²⁵Na in the d5/2–s1/2–d3/2 shell model with a contact force

²⁵Na is modelled as three protons and six neutrons outside an inert ¹⁶O core, in the finite basis of the orbits 0d5/2, 1s1/2 and 0d3/2 at ε = 0, 0.9 and 5.1 MeV. They interact only through the contact force −C b³ δ(r₁ − r₂), for oscillator orbitals of length b, with C = 60 MeV. Bound the ground-state energy E, the lowest of 23,558 levels.

Bounds are rounded outwards (lower ones down, upper ones up). Gaps come from the printed numbers, and each set of other percentages is rounded to sum to 100%, counting any unlisted rest.

Diagonal elements of the interaction V, in MeV:
d5/2–d5/2, J = 0…5: −3.00, −1.63, −0.69, −0.91, −0.29, −1.43
d5/2–s1/2, J = 2, 3: −0.48, −1.19 (T = 0) and −0.71, 0 (T = 1)
d5/2–d3/2, J = 1…4: −3.60, −1.43, −0.74, −1.43 (T = 0) and 0, −0.34, 0, −1.14 (T = 1)
s1/2–s1/2, J = 0, 1: −2.44, −2.44
s1/2–d3/2, J = 1, 2: −1.19, −0.71 (T = 0) and 0, −0.48 (T = 1)
d3/2–d3/2, J = 0…3: −2.00, −1.20, −0.40, −1.20
Between J = 0 pairs in d5/2, s1/2, d3/2, V ≈ [−3.00, −1.03, −2.45; −1.03, −2.44, −0.84; −2.45, −0.84, −2.00].

Average over all determinants of protons (d5/2)³, neutrons (d5/2)⁶. Pair counts times means of the unrounded V, isospin 0 then 1, are 10.5·(−1.286) + 25.5·(−0.600) for d5/2–d5/2. With Σε = 0, this centroid gives E ≤ −28.80.

H is the sum over 36 pairs of V + (ε₁ + ε₂)/8, whose lowest eigenvalues, with their (J, T), are at least −5.159 (0, 1), −5.123 (1, 0), −2.042 (3, 0) and −1.845 (2, 1). So E ≥ 36·(−5.159) ≥ −185.73. By Sasaki's bound one pair state holds at most (9 − 1)/2 = 4 pairs, so filling the multiplets gives E ≥ 12·(−5.159) + 12·(−5.123) + 12·(−2.042) ≥ −147.89.

Minimizing ⟨H⟩ over two-body density matrices that obey necessary conditions gives a lower bound. Coupled to good angular momentum, the matrix has 63 entries, with ⟨T²⟩ ≥ 15/4. D, Q and G require ⟨O†O⟩ ≥ 0 for O = aa, a†a† and a†a, and T1 and T2 require ⟨O†O + OO†⟩ ≥ 0 for a†a†a† and a†a†a, in blocks labelled by the rank and isospin of O. Where a row's optimum clearly violates a block not yet imposed, one is named. The last row gives up isospin averaging, to fix exactly Z = 3 valence protons.
conditions | blocks, largest size | E ≥ | gap | violated eigenvalue | time
D | 10, 5 | −185.70 | 2506% | G(1, 0): −3.1 | 30 ms
DQ | 20, 5 | −185.70 | 2506% | G(1, 0): −3.1 | 50 ms
DG | 22, 8 | −45.10 | 171% | T2(3/2, 1/2): −0.24 | 80 ms
DQG | 32, 8 | −45.10 | 171% | T2(3/2, 1/2): −0.24 | 90 ms
+T1 | 45, 22 | −43.62 | 146% | T2(3/2, 1/2): −0.14 | 0.2 s
+T2 | 60, 66 | −40.12 | 88% | – | 1 s
+sharp Z | 64, 130 | −37.81 | 50% | – | 14 s
From above, Hartree–Fock (0.2 s) gives −29.97 and diagonalization (23,558 states, 2 s) gives −34.82. So −37.81 ≤ E ≤ −34.82 MeV, with the lower bound from the +sharp Z row, whose own certificate isn't printed. Gaps to that upper bound are shares of 6.02 MeV, the trial state's gain below the centroid.

In the trial state, the DQG certificate's squares make up its gap of 10.28 MeV (G 70%, D 30%). Of its 12 G blocks, these matter most. Listed, from unrounded values, are the lowest eigenvalue at the DQ optimum, the MeV lost if the block is dropped, its squares' value in the trial state, and the main transitions in its leading square.
block | eigenvalue | loss | value | transitions
(1, 0) | −3.06 | 16 | 1.15 | 43% d3/2→d5/2, 36% d3/2→d3/2, 11% s1/2→s1/2
(3, 0) | −3.06 | 6.5 | 1.15 | 38% d3/2→d5/2, 33% d3/2→d3/2, 25% d5/2→d5/2
(1, 1) | −0.73 | 4.5 | 2.51 | 47% d3/2→d5/2, 21% d5/2→d5/2, 15% s1/2→s1/2
(2, 0) | −2.85 | 2.5 | 0.78 | 55% d3/2→s1/2, 19% d5/2→s1/2, 19% s1/2→d5/2
(2, 1) | −0.68 | 0.33 | 0.61 | 34% d3/2→d5/2, 28% d3/2→s1/2, 14% d3/2→d3/2
(3, 1) | −0.73 | 0.094 | 0.75 | 35% d5/2→d5/2, 25% d3/2→d5/2, 16% d5/2→s1/2
(0, 1) | 1.03 | 0.030 | 0.17 | 63% s1/2→s1/2, 27% d3/2→d3/2, 10% d5/2→d5/2
(4, 0) | −2.44 | 0.0058 | 0.04 | 78% d3/2→d5/2, 22% d5/2→d3/2

The orbits' occupations (uncertified), and the number of pairs in the fullest J = 0 isotriplet, with I the total spin:
optimum | d5/2 | s1/2 | d3/2 | pairs | ⟨I²⟩
DQ | 5.24 | 1.51 | 2.25 | 36.00 | −387.8
DQG | 6.03 | 1.92 | 1.06 | 2.40 | 0.2
+T1 | 5.86 | 1.86 | 1.28 | 2.29 | 0.02
+T2 | 6.40 | 1.72 | 0.87 | 2.48 | 1.4
Hartree–Fock | 5.43 | 3.43 | 0.14 | 2.22 | 16.4
diagonalization | 6.91 | 1.51 | 0.59 | 2.33 | 8.8

With ⟨H⟩ ≤ −34.82 added, the last rung proves that the lowest state has, on average, 4.25 to 8.62 nucleons in d5/2, 0.00 to 3.84 in s1/2 and 0.01 to 2.08 in d3/2. So d5/2 holds at least 0.38 fewer than the 9 of simple filling.